Anisotropic chiral Rabi model with a Kerr term: which of two sectors lies lower

A doublet (σz = ±1, σ₊ = σ₋† = |↑⟩⟨↓|) couples to untruncated oscillators a and b. In units of a's quantum,
H = a†a + 0.75b†b + 0.25σz + 0.5a†²a² + 0.4(aσ₊ + a†σ₋) + 0.2(b†σ₊ + bσ₋).
E₁ is the lowest energy among the states that H connects to |0,0,↓⟩ (no quanta in a, none in b), and E₂ the same for |0,0,↑⟩. Enclose E₂ − E₁.

Bounds are rounded outwards (lower ones down, upper ones up), and pivots are rounded down. Gaps come from the printed numbers.

First sector. aσ₊ annihilates |0,0,↓⟩, and b†σ₊ and a†σ₋ alternately generate |0,0,↓⟩, |0,1,↑⟩, |1,1,↓⟩, |1,2,↑⟩, |2,2,↓⟩, …. In this chain d(n) = ⟨n|H|n⟩ and β(n) = ⟨n−1|H|n⟩², counting sites from 0.
|j,j,↓⟩: d(2j) = j + 0.75j − 0.25 + 0.5j(j−1) = 0.5j² + 1.25j − 0.25, β(2j) = 0.16j.
|j,j+1,↑⟩: d(2j+1) = j + 0.75(j+1) + 0.25 + 0.5j(j−1) = 0.5j² + 1.25j + 1, β(2j+1) = 0.04(j+1).
Thus d = −0.25, 1, 1.5, 2.75, 4.25, 5.5, 8, 9.25, … and β = 0, 0.04, 0.16, 0.08, 0.32, 0.12, 0.48, 0.16, ….

Second sector. bσ₋ annihilates |0,0,↑⟩, and a†σ₋ and b†σ₊ alternately generate |0,0,↑⟩, |1,0,↓⟩, |1,1,↑⟩, |2,1,↓⟩, |2,2,↑⟩, ….
|j,j,↑⟩: d(2j) = j + 0.75j + 0.25 + 0.5j(j−1) = 0.5j² + 1.25j + 0.25, β(2j) = 0.04j.
|j+1,j,↓⟩: d(2j+1) = (j+1) + 0.75j − 0.25 + 0.5j(j+1) = 0.5j² + 2.25j + 0.75, β(2j+1) = 0.16(j+1).
Thus d = 0.25, 0.75, 2, 3.5, 4.75, 7.25, 8.5, 12, … and β = 0, 0.16, 0.04, 0.32, 0.08, 0.48, 0.12, 0.64, ….

In the first sector, ψ = (20, −3, 1) has Σψ² = 410 and Σdψ² = −100 + 9 + 1.5 = −89.5, and the links subtract 2(60√0.04 + 3√0.16) ≥ 26.4, so ⟨H⟩ ≤ (−89.5 − 26.4)/410 ≤ −0.282. For any weight q > 0, a link can lower the energy by at most qψ(n)² + (β/q)ψ(n−1)², by a completed square. So H ≥ diag R, with R(n) = d(n) − q(n) − β(n+1)/q(n+1) and q(0) = 0. In the second sector, q(2j) = 1.6j and q(2j+1) = 1.6(j+1) give
R(2j) = 0.5j² + 1.25j + 0.25 − 1.6j − 0.1 = 0.5j² − 0.35j + 0.15,
R(2j+1) = 0.5j² + 2.25j + 0.75 − 1.6(j+1) − 0.025 = 0.5j² + 0.65j − 0.875.
Beyond site 3, R(n) ≥ R(4) = 1.45 ≥ x = 0.022, so there the pivots of H − x, eliminated inwards by p(n) = d(n) − x − β(n+1)/p(n+1), are at least q(n). From q(4) = 3.2, rounding down:
p(3): 3.478 − 0.08/3.2 → 3.453
p(2): 1.978 − 0.32/3.453 → 1.885
p(1): 0.728 − 0.04/1.885 → 0.706
p(0): 0.228 − 0.16/0.706 → 0.001
All are positive, so E₂ ≥ 0.022 > −0.282 ≥ E₁.

Conversely, for E₂, ψ = (20, −11, 1) has Σψ² = 522 and Σdψ² = 100 + 90.75 + 2 = 192.75, and the links subtract 2(220√0.16 + 11√0.04) ≥ 180.4, so ⟨H⟩ ≤ (192.75 − 180.4)/522 ≤ 0.024. For E₁, q(2j) = 1.25j and q(2j+1) = 1.25(j+1) give
R(2j) = 0.5j² + 1.25j − 0.25 − 1.25j − 0.032 = 0.5j² − 0.282,
R(2j+1) = 0.5j² + 1.25j + 1 − 1.25(j+1) − 0.128 = 0.5j² − 0.378.
Beyond site 3, R(n) ≥ R(5) = 1.622 ≥ x = −0.285, and from q(4) = 2.5:
p(3): 3.035 − 0.32/2.5 → 2.907
p(2): 1.785 − 0.08/2.907 → 1.757
p(1): 1.285 − 0.16/1.757 → 1.193
p(0): 0.035 − 0.04/1.193 → 0.001
Hence 0.304 ≤ E₂ − E₁ ≤ 0.024 + 0.285 = 0.309.

With more digits, and the two gaps' sum relative to the splitting of about 0.307:
last site kept | E₁ | E₂ | both gaps/splitting | decided | time
1 | [−0.2846, −0.2812] | [0.0223, 0.0284] | 0.031 | yes | 7 ms
2 | [−0.283552, −0.283506] | [0.02320, 0.02347] | 0.0010 | yes | 8 ms
3 | [−0.2835450, −0.2835433] | [0.0232248, 0.0232267] | 1.2e-5 | yes | 5 ms
So 0.3067681 ≤ E₂ − E₁ ≤ 0.3067717 from the last row, against 0.5 without the coupling. The last row's upper states have ⟨a†a⟩ ≈ 0.00143, ⟨b†b⟩ ≈ 0.0288 and ⟨σz⟩ ≈ −0.945, against ⟨a†a⟩ ≈ 0.245, ⟨b†b⟩ ≈ 0.00280 and ⟨σz⟩ ≈ 0.515 (uncertified).

With the couplings scaled by λ:
λ | E₂ − E₁
0.25 | [0.482, 0.483]
0.5 | [0.437, 0.438]
0.75 | [0.375, 0.376]
1 | [0.306, 0.307]
1.25 | [0.235, 0.236]
1.5 | [0.165, 0.166]
2 | [0.0363, 0.0364]